Raising a lower bound with batches of operators: one C–C σ and one π bond and one unpaired electron of the propargyl radical with its C1–C2 bond stretched to 1.90 Å

The propargyl radical (C₃H₃, SMILES C#C[CH2], with its heavy atoms numbered from the left), with its C1–C2 bond stretched from 1.22 to 1.90 Å. It lies in the yz plane. We keep 5 electrons in 5 localized ROHF/cc-pVDZ orbitals of the doublet, and freeze the other 16. Filled in the mean field: 1 = σ(C1–C2), 2 = πy(C1–C2). Half filled: 3 = px(C1). Empty: 4 = πy*(C1–C2), 5 = σ*(C1–C2).

Let a_p and b_p remove an up and a down electron from orbital p, and E_pq = a_p†a_q + b_p†b_q. Then H = Σ h_pq E_pq + ½ Σ (pq|rs) (E_pq E_rs − δ_qr E_ps) is defined by these rounded integrals, with h_pq = h_qp and (pq|rs) = (qp|rs) = (rs|pq). Any others are set to zero. That can drop small repulsion integrals, apart from their mean field, which we add to h. With that and the rounding, this H is only a model of the active space. Energies are in millihartree.
h11 = −2402, h22 = −1840, h33 = −1917, h44 = −1733, h55 = −1975, h15 = −112, h24 = −107
(11|11) = 570, (11|22) = 416, (11|33) = 405, (11|44) = 439, (11|55) = 575, (22|22) = 387, (22|33) = 380, (22|44) = 403, (22|55) = 438, (33|33) = 548, (33|44) = 366, (33|55) = 455, (44|44) = 457, (44|55) = 472, (55|55) = 626
(12|12) = 46, (13|13) = 29, (14|14) = 28, (15|15) = 163, (23|23) = 15, (24|24) = 145, (25|25) = 27, (34|34) = 12, (35|35) = 30, (45|45) = 38
(11|15) = −18, (11|24) = −18, (22|15) = 15, (22|24) = 20, (33|15) = 116, (33|24) = 119, (44|15) = −29, (44|24) = −33, (55|15) = 12, (55|24) = 6
(12|14) = −9, (12|25) = 3, (12|45) = 38, (13|35) = 27, (14|25) = 25, (14|45) = −11, (15|24) = 120, (23|34) = 13

E₀ is the lowest energy of this finite-basis H for N↑ = 3 up and N↓ = 2 down electrons. Write u_p = a_p†a_p and d_p = b_p†b_p for the occupations. ⟨H⟩ is linear in the moments, the expectation values of normal-ordered products, which make up the reduced density matrices (RDMs). As H is real, we can take the state to be real, so that a product and its adjoint have the same moment. Minimizing ⟨H⟩ over all values of the moments that meet a chosen set of necessary conditions is a semidefinite program, and gives a lower bound (the variational 2-RDM method, or bootstrap).

The N-representability conditions that we impose are:
- Sum rules: ⟨(N↑ − 3)X⟩ = ⟨(N↓ − 2)X⟩ = 0, where X is 1, a_p†a_q or b_p†b_q.
- Box bounds: a product of occupations has a moment between 0 and 1, and any other moment is within ±0.5.
- ⟨A†A⟩ ≥ 0 for each single operator A that is a product of one or two creators or annihilators.
- The square O†O has ⟨O†O⟩ ≥ 0 for every real combination O of the operators in a chosen basis, so that their moment matrix ⟨A†B⟩ is positive semidefinite. It has a block for each way of changing N↑ and N↓: a†a (with b†b and 1), a†b, b†a, aa, ba, bb, a†a†, a†b†, b†b†, a, b, a† and b†. Complete blocks give the P (pair), Q (hole pair) and G (particle–hole) conditions.

This H is small enough to diagonalize, so we do that first. To make a trial state, we take the main kets of the exact lowest state, and optimize and round their amplitudes. This trial state, which we don't normalize, gives an upper bound. In its kets, pq creates the singlet pair a_p†b_q† + a_q†b_p†, pp creates a_p†b_p†, and a lone p creates a_p†.
ψ = 100|11 22 3⟩ − 30|11 44 3⟩ + 16|11 34 2⟩ − 13|22 55 3⟩ + 7|12 45 3⟩ − 7|13 22 5⟩ + 6|44 55 3⟩ − 4|11 55 3⟩ + 3|13 44 5⟩ − 3|15 24 3⟩ + 2|11 24 3⟩ − 2|34 55 2⟩
Its energy is U ≈ −6450.900, and its correlation energy, counted from its first ket, is 105. The orbitals hold 1.93, 1.77, 1.00, 0.22 and 0.07 electrons, each rounded separately. By the gap we mean U minus the lower bound, and by a gain or loss a rise or fall of the lower bound. We also solve with complete blocks beforehand, and use that bound and E₀ to judge our progress and decide when to stop.

We start from the 148 operators that come nearest to annihilating ψ, and add 4 by a quick search that, after each solve, takes the candidate with the highest estimated gain per operator. That gives this basis:
Block a†a: all but the constant, u1, u2, u3, a4†a1, a4†a3, a5†a1, a5†a2, a5†a3, d1, d2, b3†b1, b3†b2, b4†b1 and b5†b1
Block a†b: all but a4†b1, a4†b2 and a5†b2
Block b†a: all but b3†a1, b3†a2, b3†a3, b4†a1, b4†a2, b4†a3, b5†a1, b5†a2 and b5†a3
Block aa: all but a2a1, a3a1 and a3a2
Block ba: all but b1a1, b2a1, b1a2, b2a2, b1a3 and b2a3
Block bb: all but b2b1 and b4b1
Block a†a†: all but a2†a5† and a4†a5†
Block a†b†: all but a4†b3†, a4†b4†, a4†b5†, a5†b3†, a5†b4† and a5†b5†
Block b†b†: all but b3†b4†, b3†b5† and b4†b5†
Block a: a4, a5
Block b: b3, b4, b5
Block a†: a1†, a2†, a3†
Block b†: b1†, b2†
The bound is then −6619.4.

For a large molecule, one solve for each operator is too slow, so here we add batches of up to 6. A candidate is an operator or small group that would give its block a negative eigenvalue at the minimizer, and its square is that of the lowest eigenvector. In each round we shortlist up to 80 candidates, by cheap estimates that use ψ. Choices are made before rounding, and ties or very near ties are broken arbitrarily. Gains, losses and computed bounds follow from the rounded gaps, so a very small gain or loss shows as zero. Moments, matrix entries, weights and other diagnostics are each rounded from unrounded values, so they can disagree in the last digits, or show as zero when small. Numbers are computed in floating point unless they are called proved. Proved bounds are rounded outwards, and the windows between them come from the printed numbers, as do percentages. By the minimizer we mean the optimal moments, taken near their analytic centre if they aren't unique.

If a square averages to −v at the minimizer, forcing it up to zero should raise the bound by about kv²/2, where k is its stiffness. A new operator often gains more than that, since it allows other squares too. One extra solve gives the stiffness of every square: 1/k = gᵀ(∇²Φ)⁻¹g, where g is the gradient of that average with respect to the independent moments, and Φ = −μ Σ log det is the interior-point solver's barrier, summed over the blocks and scalar inequalities, at the central path's point with μ = gap/200.

Candidates can overlap, if they push the minimizer the same way. With C_ij = g_iᵀ(∇²Φ)⁻¹g_j, the overlap of two is C_ij/√(C_ii C_jj), and a batch's joint estimate is the maximum of w·v − wᵀCw/2 over weights w ≥ 0. We fill batches in several ways: by violation per operator, by estimate per operator, by whatever adds most to the joint estimate per operator, and by estimate within each of the two most promising blocks, if that gives a full batch that is new. We then solve again for each batch and keep the best. The gains of single candidates and pairs are shown only for comparison, and the pairs are mostly those with the lowest and highest overlaps.

The dual solution is a certificate: it writes ⟨H⟩ as the bound plus nonnegative terms, such as weighted squares. A term's slack is its value in ψ, so the slacks add up to the gap and show where the bound, or ψ, falls short. In a tight certificate, an operator's square can therefore have a large weight only if the operator nearly annihilates ψ. A certificate's split into squares isn't unique, so squares that we quote in different places can come from different splits.

Round 1. The gap is 168.5.
Terms with most slack, taking at most one from each block: the square of a1†b5 − 0.55 a5†b1 + 0.19 a3†b3 + 0.15 a2†b4 + … with weight 290 has 45; the square of b1†b5 + 0.9 a1†a5 + 0.64 b2†b4 + 0.58 a2†a4 + … with weight 211 has 35; 56(0.5 + ⟨a1†b1†b4a4⟩) has 28.
The candidates in any of the batches:
add | lowest eigenvector of the enlarged matrix | eigenvalue −v | eigenvector's square in ψ | k | kv²/2 | gain
u3 | 0.5 a2†a4 + 0.4 u3 + 0.4 b1†b5 + 0.3 a4†a2 + … | −0.17 | 0.21 | 460 | 6.6 | 11.7
a4†a1 | 0.7 b1†b4 + 0.5 a4†a1 − 0.3 a2†a1 + 0.3 b2†b5 + … | −0.35 | 0.25 | 920 | 56 | 30.4
a5†a1 | 0.7 b1†b5 + 0.5 b2†b4 + 0.4 a5†a1 + 0.3 a4†a2 + … | −0.15 | 0.072 | 1700 | 19 | 48.5
a5†a3 | 0.9 b1†b3 + 0.4 a5†a3 − 0.06 a1†a3 − 0.04 b5†b3 + … | −0.15 | 0.13 | 430 | 4.8 | 4.6
b4†b1 | 0.8 a1†a4 + 0.5 b4†b1 + 0.3 a2†a5 + 0.2 b5†b2 + … | −0.24 | 0.17 | 1500 | 43 | 24.6
b5†b1 | 0.7 a1†a5 + 0.5 a2†a4 + 0.4 b5†b1 + 0.2 b4†b2 + … | −0.17 | 0.083 | 1600 | 23 | 58.4
a4†b1 | 0.7 a1†b4 − 0.6 a4†b1 + 0.4 a2†b5 + 0.2 a2†b1 + … | −0.41 | 0.25 | 1100 | 92 | 44.9
a4†b2 | 0.6 a3†b3 − 0.5 a4†b2 + 0.4 a2†b2 − 0.3 a5†b1 + … | −0.26 | 0.16 | 380 | 13 | 13.9
b3†a3 | 0.6 b3†a3 − 0.6 b2†a4 − 0.5 b1†a5 − 0.1 b1†a1 + … | −0.14 | 0.27 | 420 | 4.1 | 4.9
b4†a1 | 0.8 b1†a4 − 0.5 b4†a1 + 0.4 b2†a5 + 0.1 b5†a4 + … | −0.27 | 0.17 | 920 | 34 | 22.9
b1a1 | 0.7 b4a4 + 0.5 b1a1 + 0.5 b5a5 + … | −0.35 | 0.23 | 1600 | 98 | 41.2
b2a1 | 0.8 b4a5 + 0.4 b2a1 + 0.4 b5a4 − 0.2 b1a4 + … | −0.087 | 0.078 | 890 | 3.4 | 3.6
b1a2 | 0.6 b4a5 + 0.5 b5a4 − 0.4 b4a1 + 0.3 b1a2 + … | −0.031 | 0.047 | 1400 | 0.7 | 1.1
b2a2 | 0.8 b2a4 + 0.4 b2a2 + 0.4 b4a4 + 0.4 b4a2 + … | −0.086 | 0.061 | 430 | 1.6 | 2.4
b1a3 | 0.8 b3a5 + 0.5 b5a3 + 0.4 b1a3 + 0.2 b3a1 | −0.13 | 0.11 | 950 | 8.0 | 6.4
b2a3 | 0.7 b3a4 + 0.5 b2a3 + 0.3 b4a3 + 0.2 b3a2 | −0.21 | 0.13 | 470 | 10 | 7.6
a4†b4† | 0.7 a1†b1† + 0.5 a4†b4† − 0.4 a2†b4† + 0.1 a2†b2† + … | −0.35 | 0.21 | 920 | 56 | 30.7
Some pairs of them:
one | other | overlap | gain from both
u3 | b1a2 | −0.31 | 12.8
a4†a1 | a4†b4† | 0.54 | 33.3
a4†b2 | b3†a3 | 0.60 | 14.0
b1a2 | b2a2 | −0.09 | 3.1
The batches:
filled by | candidates | sum of estimates | joint estimate | gain
most violated | a4†b1; a4†b4†; b1a1; a4†a1; b4†a1; a4†b2 | 349 | 161 | 72.0
highest estimates | b1a1; a4†b1; a4†b4†; a4†a1; b4†b1; b4†a1 | 379 | 160 | 58.5
best joint estimate | b1a1; a4†b1; b4†b1; b3†a3; a5†a1; a4†b2 | 269.1 | 191 | 111.5
block a†a only | a4†a1; b4†b1; b5†b1; a5†a1; u3; a5†a3 | 152.4 | 129 | 121.1
block ba only | b1a1; b2a3; b1a3; b2a1; b2a2; b1a2 | 121.7 | 128 | 81.4
We keep u3, a4†a1, a5†a1, a5†a3, b4†b1 and b5†b1.

Round 2. The gap is 47.4.
Terms with most slack: 26(0.5 + ⟨a3†b2†b3a4⟩) has 9; the square of a1†a5 + 0.96 b1†b5 + 0.71 a2†a4 + 0.68 b2†b4 + … with weight 208 has 7.
The off-diagonal moments that lower the minimizer's energy most, relative to ψ, are ⟨a1†b1†b5a5⟩ = −0.22 (−0.13 in ψ; coefficient 326 in ⟨H⟩, counting every term with this moment), ⟨b2†b4⟩ = −0.02 (−0.13 in ψ; coefficient −214 in ⟨H⟩) and ⟨u3a1†a5⟩ = 0.01 (0.08 in ψ; coefficient 178 in ⟨H⟩).
The candidates in any of the batches:
add | eigenvector | −v | in ψ | k | kv²/2 | gain
1 | 0.4 a1†a5 + 0.4 u3 + 0.3 d3 − 0.5 + … | −0.042 | 0.010 | 5900 | 5.2 | 9.5
u1 | 0.5 u1 − 0.4 u3 − 0.4 d3 − 0.3 a1†a5 + … | −0.059 | 0.012 | 3000 | 5.2 | 9.1
u2 | 0.6 a1†a5 − 0.4 u2 + 0.4 d3 + 0.3 u3 + … | −0.053 | 0.017 | 1900 | 2.7 | 6.9
a4†a3 | 0.9 b2†b3 + 0.5 a4†a3 + 0.2 a2†a3 + 0.07 b4†b3 + … | −0.18 | 0.088 | 730 | 12 | 6.2
a5†a2 | 0.8 b1†b4 + 0.5 b2†b5 + 0.3 a1†a2 + 0.2 a5†a2 + … | −0.034 | 0.021 | 1500 | 0.9 | 2.8
d1 | 0.5 d1 − 0.5 u3 − 0.3 b2†b4 − 0.3 a2†a4 + … | −0.084 | 0.016 | 1700 | 6.0 | 12.1
b3†b2 | 0.9 a3†a4 + 0.5 b3†b2 + 0.1 b3†b4 + 0.09 a3†a2 + … | −0.17 | 0.080 | 930 | 13 | 5.8
a4†b2 | 0.7 a3†b3 − 0.5 a4†b2 + 0.4 a2†b4 − 0.2 a5†b1 + … | −0.29 | 0.059 | 420 | 18 | 10.3
b3†a3 | 0.8 b2†a4 − 0.5 b3†a3 + 0.3 b1†a5 + 0.06 b4†a4 + … | −0.16 | 0.17 | 450 | 5.8 | 5.2
b1a1 | 0.9 b5a5 + 0.2 b1a1 + 0.2 b4a4 − 0.1 b1a5 + … | −0.055 | 0.019 | 2800 | 4.2 | 4.2
b2a3 | 0.9 b3a4 + 0.5 b2a3 + 0.2 b4a3 + 0.1 b3a2 | −0.20 | 0.083 | 660 | 13 | 6.7
a4†b3† | 0.9 a3†b2† + 0.4 a4†b3† + 0.2 a2†b3† + 0.2 a3†b4† | −0.23 | 0.082 | 780 | 21 | 9.1
a4†b4† | 0.9 a2†b2† + 0.4 a4†b4† + 0.2 a1†b1† + 0.1 a4†b2† + … | −0.10 | 0.013 | 740 | 3.7 | 4.0
Some pairs of them:
one | other | overlap | gain from both
1 | u1 | 0.76 | 12.3
1 | u2 | 0.86 | 12.3
1 | b3†b2 | −0.51 | 17.9
u1 | a4†b3† | 0.03 | 19.1
The batches:
filled by | candidates | sum of estimates | joint estimate | gain
most violated | a4†b2; a4†b3†; b2a3; a4†a3; b3†b2; b3†a3 | 82.8 | 28 | 11.3
highest estimates | a4†b3†; a4†b2; b3†b2; b2a3; a4†a3; d1 | 83.0 | 38 | 23.8
best joint estimate | a4†b3†; 1; b3†b2; a4†b4†; a5†a2; b1a1 | 48.0 | 58 | 29.8
block a†a only | b3†b2; a4†a3; d1; u1; 1; u2 | 44.1 | 47 | 28.5
We keep the constant, a5†a2, b3†b2, b1a1, a4†b3† and a4†b4†. To see why b1†b4 and a5†a2 go together, note that b1†b4|12 45 3⟩ = −a5†a2|11 22 3⟩. These kets have amplitudes 7 and 100 in ψ, so they cancel in b1†b4 + 0.07 a5†a2. Its square averages to 0.0040 in ψ, against 0.0089 for b1†b4 alone. The new certificate has a5†a2 in the square of b1†b4 + 0.67 b2†b5 + 0.15 a5†a2 + 0.14 a1†a4 + …, with weight 129, and its cross terms with a5†a2 supply 39 of the coefficient 50 of ⟨a2†b1†b4a5⟩ in ⟨H⟩.

Round 3. The gap is 17.55.
Off the diagonal, the energy is lowered most by ⟨a1†b1†b5a5⟩ = −0.17 (−0.13 in ψ; coefficient 326 in ⟨H⟩), ⟨b2†b4⟩ = −0.094 (−0.129 in ψ; coefficient −214 in ⟨H⟩), ⟨a3†b1†b3a5⟩ = −0.16 (−0.07 in ψ; coefficient 54 in ⟨H⟩) and ⟨u3b1†b5⟩ = −0.025 (−0.009 in ψ; coefficient 232 in ⟨H⟩).
The candidates in any of the batches:
add | eigenvector | −v | in ψ | k | kv²/2 | gain
d1 | 0.6 d1 − 0.4 a2†a4 − 0.4 u3 + 0.3 u5 + … | −0.020 | 0.010 | 4500 | 0.90 | 1.70
d2 | 0.5 a2†a4 + 0.5 d2 + 0.3 d4 − 0.3 + … | −0.013 | 0.0046 | 4900 | 0.41 | 1.70
a4†b1 | a2†b5 − 0.1 a4†b1 − 0.06 a4†b5 + … | −0.0086 | 0.0038 | 1500 | 0.06 | 0.09
a4†b2 | 0.6 a1†b5 + 0.5 a2†b4 + 0.5 a3†b3 − 0.3 a4†b2 + … | −0.070 | 0.0090 | 690 | 1.7 | 2.01
b3†a3, b4†a2, b5†a1 | 0.7 b1†a5 + 0.6 b2†a4 − 0.2 b4†a2 − 0.2 b3†a3 + … | −0.068 | 0.013 | 750 | 1.7 | 2.69
b2a2 | 0.9 b4a4 + 0.3 b5a5 + 0.3 b2a2 + 0.06 b2a4 + … | −0.055 | 0.0007 | 1000 | 1.5 | 1.69
a2†a5† | 0.9 a1†a4† + 0.5 a2†a5† − 0.04 a1†a2† | −0.012 | 0.0085 | 6500 | 0.47 | 0.81
a5†b5† | 0.9 a1†b1† + 0.3 a2†b2† − 0.2 a5†b1† + 0.2 a5†b5† + … | −0.031 | 0.0026 | 4500 | 2.2 | 2.37
Some pairs of them:
one | other | overlap | gain from both
d1 | d2 | 0.25 | 1.70
d2 | a4†b2 | 0.03 | 3.88
a4†b2 | b3†a3, b4†a2, b5†a1 | 0.59 | 2.86
a4†b2 | a5†b5† | −0.22 | 5.90
The batches:
filled by | candidates | sum of estimates | joint estimate | gain
most violated | a4†b2; b2a2; a5†b5†; b3†a3, b4†a2, b5†a1 | 7.1 | 6.2 | 7.58
highest estimates | a5†b5†; a4†b2; b2a2; d1; a2†a5†; d2 | 7.18 | 6.0 | 7.28
best joint estimate | a5†b5†; a4†b2; b2a2; a4†b1; d2; a2†a5† | 6.34 | 6.2 | 7.73
We keep d2, a4†b1, a4†b2, b2a2, a2†a5† and a5†b5†. Note that d2|11 22 3⟩ = |11 22 3⟩. So this ket of ψ is annihilated by d2 − 1. Its square averages to 0.13 in ψ, against 0.87 for d2 alone. The new certificate has d2 in the square of b2†b4 + 0.96 b1†b5 + 0.89 d3 + 0.49 d2 − 0.75 + …, with weight 45.

Round 4. The gap is 9.82.
Off the diagonal, the energy is lowered most by ⟨a1†b2†b4a5⟩ = −0.123 (−0.089 in ψ; coefficient 240 in ⟨H⟩), ⟨a1†b1†b5a5⟩ = −0.143 (−0.128 in ψ; coefficient 326 in ⟨H⟩), ⟨a2†b1†b5a4⟩ = −0.104 (−0.088 in ψ; coefficient 240 in ⟨H⟩) and ⟨a3†b1†b3a5⟩ = −0.11 (−0.07 in ψ; coefficient 54 in ⟨H⟩).
The candidates in any of the batches:
add | eigenvector | −v | in ψ | k | kv²/2 | gain
u1 | 0.6 u1 − 0.4 d2 − 0.4 d3 + 0.3 u5 + … | −0.0088 | 0.0025 | 9300 | 0.36 | 0.98
b3†b1 | 0.9 a3†a5 + 0.2 b3†b5 + 0.2 a3†a1 + 0.1 b3†b1 + … | −0.0087 | 0.0036 | 5700 | 0.22 | 0.35
a5†b2 | a1†b4 + 0.1 a2†b5 − 0.1 a5†b2 + 0.09 a1†b2 + … | −0.0093 | 0.0038 | 5900 | 0.26 | 0.27
b3†a3, b4†a2, b5†a1 | 0.8 b1†a5 + 0.5 b2†a4 − 0.2 b4†a2 − 0.2 b3†a3 + … | −0.027 | 0.0051 | 1700 | 0.62 | 1.20
Some pairs of them:
one | other | overlap | gain from both
u1 | a5†b2 | 0.13 | 1.18
u1 | b3†a3, b4†a2, b5†a1 | −0.27 | 2.56
b3†b1 | b3†a3, b4†a2, b5†a1 | 0.15 | 1.40
a5†b2 | b3†a3, b4†a2, b5†a1 | 0.08 | 1.36
The batches:
filled by | candidates | sum of estimates | joint estimate | gain
most violated | a5†b2; b3†a3, b4†a2, b5†a1; u1; b3†b1 | 1.46 | 1.5 | 2.93
highest estimates | u1; a5†b2; b3†b1; b3†a3, b4†a2, b5†a1 | 1.46 | 1.5 | 2.93
best joint estimate | u1; b3†a3, b4†a2, b5†a1; a5†b2; b3†b1 | 1.46 | 1.5 | 2.93
We keep u1, b3†b1, a5†b2, b3†a3, b4†a2 and b5†a1. Note that d2|11 22 3⟩ = u1|11 22 3⟩. So this ket of ψ is annihilated by d2 − u1. Its square averages to 0.13 in ψ, against 0.87 for d2 alone. The new certificate has u1 in the square of d3 − 0.85 u1 + 0.82 d2 + 0.35 a1†a5 + …, with weight 82, and its cross terms with u1 supply −49 of the coefficient −224 of ⟨a1†a5⟩ in ⟨H⟩.

With 24 operators added, the bound is −6457.79 and the gap is 6.89. We stop here, because little is left to gain in this way.

Gains from completing one block: a†a → 0.00; b†a → 0.00; aa → 0.00; ba → 0.06; bb → 0.00; a†a† → 0.00; a†b† → 0.00; b†b† → 0.00.
Completing every block, which gives all of P, Q and G, would leave a gap of 6.81. Adding the T1 and T2 conditions as well, ⟨O†O + OO†⟩ ≥ 0 for every cubic O, would leave 1.393.

The sum-of-squares certificate for the conditions that we chose, rounded to rational numbers and verified in exact arithmetic, proves E₀ ≥ −6457.79. These are some of its main squares:
weight | operator | slack
329 | a1†a5 + 0.68 b1†b5 + 0.38 a2†a4 + 0.32 b2†b4 + … | 1.3
154 | b1†b5 + 0.44 b2†b4 + 0.31 d3 + 0.24 a4†a2 + … | 0.3
108 | b1†b2 + 0.75 a1†a2 + 0.59 b5†b4 + 0.47 a5†a4 + … | 0.4
99 | d3 − 0.56 u1 + 0.56 d2 − 0.51 u5 + … | 0.4
48 | a2†b2† + 0.87 a1†b1† + 0.32 a4†b4† + 0.17 a5†b5† + … | 0.1
47 | b2†b4 + 0.95 a2†a4 + 0.43 u1 − 0.31 d4 + … | 0.5
Since a1†a5 puts an electron into the nearly full σ(C1–C2), it nearly annihilates ψ, and its square averages to only 0.032 there.

With the trial state, we have proved −6457.79 ≤ E₀ ≤ −6450.90, a window of 6.89, or 6.6% of ψ's correlation energy. Our earlier diagonalization gave E₀ ≈ −6451.81, so the lower bound is off by 5.98 and the upper by 0.91.